How low can the lattice energy of rigid-ion RbYO₂ be, over all crystal structures?

Ions are modelled as classical hard spheres with central point charges: Rb⁺ of radius 1.5 Å, Y³⁺ of radius 0.9 Å and O²⁻ of radius 1.4 Å. Two ions that don't overlap have the energy Z_i Z_j/r, with r in Å, so the unit is e²/(4πε₀ Å), about 14.4 eV. The radii only define a model, which needn't reproduce a real compound. Bound E₀, the infimum of the Ewald energy per formula unit over all periodic arrangements with the composition RbYO₂, at any density and with any cell.

Bounds are rounded outwards (lower ones down, upper ones up), and the separate crystals' energies up. Gaps come from the printed bounds, as does the final percentage saved, which is rounded up.

Onsager spreads each charge over its ion's surface. By Newton's theorem no pair energy changes, and the total with the self-energies Z²/(2R) is a nonnegative field energy. So E₀ ≥ −(1/1.5 + 9/0.9 + 8/1.4)/2 ≈ −(0.6667 + 10 + 5.7143)/2 ≥ −8.20. Shells of like sign may overlap, since that only lowers their repulsion. So the cations' shells can grow by δ if the anions' shrink by δ. The best δ solves 1/(1.5 + δ)² + 9/(0.9 + δ)² = 8/(1.4 − δ)², and δ = 0.3 gives E₀ ≥ −(1/1.8 + 9/1.2 + 8/1.1)/2 ≈ −(0.5556 + 7.5 + 7.2727)/2 ≥ −7.67.

The contact distances are Rb–Rb 3, Rb–Y 2.4, Rb–O 2.9, Y–Y 1.8, Y–O 2.3, O–O 2.8, and the radius ratios are 1.07 and 0.64. Each structure type (or its antitype) below has its free parameters tuned within a range and is shrunk until ions touch. Only the nearest shells are listed.
type | O around Rb | O around Y | touching, to 0.5% | volume (Å³) | E, at most
α-NaFeO₂ (c/a = 5.37) | 6 at 2.92, 2 at 4.23 | 6 at 2.30, 6 at 4.21 | Y–O | 68.1 | −6.394
chalcopyrite (c/a = 1.68) | 4 at 2.90, 4 at 4.37 | 4 at 2.30, 4 at 4.71 | Rb–O, Y–O | 102 | −5.973
γ-LiFeO₂ (c/a = 1.8) | 6 at 2.90, 8 at 4.68 | 2 at 2.30, 4 at 2.90 | Rb–O, Y–O | 86.7 | −5.715
The first is R-3m (hexagonal axes) with a = 3.529 and c/a = 5.37, Rb at (0, 0, 0), Y at (0, 0, 1/2), O at (0, 0, 0.223). Separate crystals, (1/2) Rb₂O (fluorite type, −1.737 each) + (1/2) Y₂O₃ (corundum type, −10.881 each), give −6.309.
The α-NaFeO₂ type lies 1.276 above the better smearing bound. Overlapping shells account (from unrounded values) for under 0.1% (Rb–Rb), and field energy for the rest.

More generally, replace each pair energy by a smooth h_ij(r) that is no larger beyond contact. If the matrix of Fourier transforms ĥ_ij(k) is positive semidefinite, the sum of h over all pairs and self-pairs is a sum of squares over k, so E₀ ≥ −[h_RbRb(0) + h_YY(0) + 2h_OO(0)]/2. A semidefinite program takes h_ij as a Gaussian-smoothed pair energy plus a polynomial in r² times a Gaussian, and interval arithmetic verifies it. Its dual is the relaxed optimum, a set of neighbour shells (uncertified, and counted only above 0.02 neighbours) that no crystal need have. Gaps are relative to the best lattice energy found.
method | O touching Rb | O touching Y | h_RbRb(0), h_YY(0), h_OO(0) | lower bound | gap | seconds (per Gaussian width)
ionic radii | – | – | 0.667, 10.000, 2.857 | −8.20 | 28% | –
shifted radii | – | – | 0.556, 7.500, 3.636 | −7.67 | 20% | –
degree 3 | 3.74 | 11.6 | 0.548, 6.912, 3.252 | −6.982 | 9.2% | 0.98
degree 7 | 2.55 | 10.2 | 0.508, 6.755, 3.221 | −6.853 | 7.2% | 1.5
degree 15 | 2.51 | 10.1 | 0.505, 6.738, 3.219 | −6.841 | 7.0% | 2.8
degree 23 | 2.51 | 10.1 | 0.5051, 6.7385, 3.2184 | −6.841 | 7.0% | 7.2
So −6.841 ≤ E₀ ≤ −6.394.

nearest shells | relaxed optimum | α-NaFeO₂ type
Rb around Rb | 5.38 at 9.15 | 6 at 3.53, 6 at 6.11
Y around Rb | 2.53 at 3.79, 2.11 at 5.16 | 6 at 3.76, 6 at 5.16
O around Rb | 2.51 at 2.90, 6.64 at 5.14 | 6 at 2.92, 2 at 4.23
Y around Y | 10.1 at 3.09, 11.2 at 4.47 | 6 at 3.53, 6 at 6.11
O around Y | 10.1 at 2.30, 29.3 at 4.43 | 6 at 2.30, 6 at 4.21
O around O | 9.83 at 2.88, 15.3 at 4.31 | 3 at 2.95, 6 at 3.53
Without the hard cores between like charges, the gap grows by less than a hundredth of itself.

So forming RbYO₂ from the separate crystals above can save at most 8.5% of their lattice energy.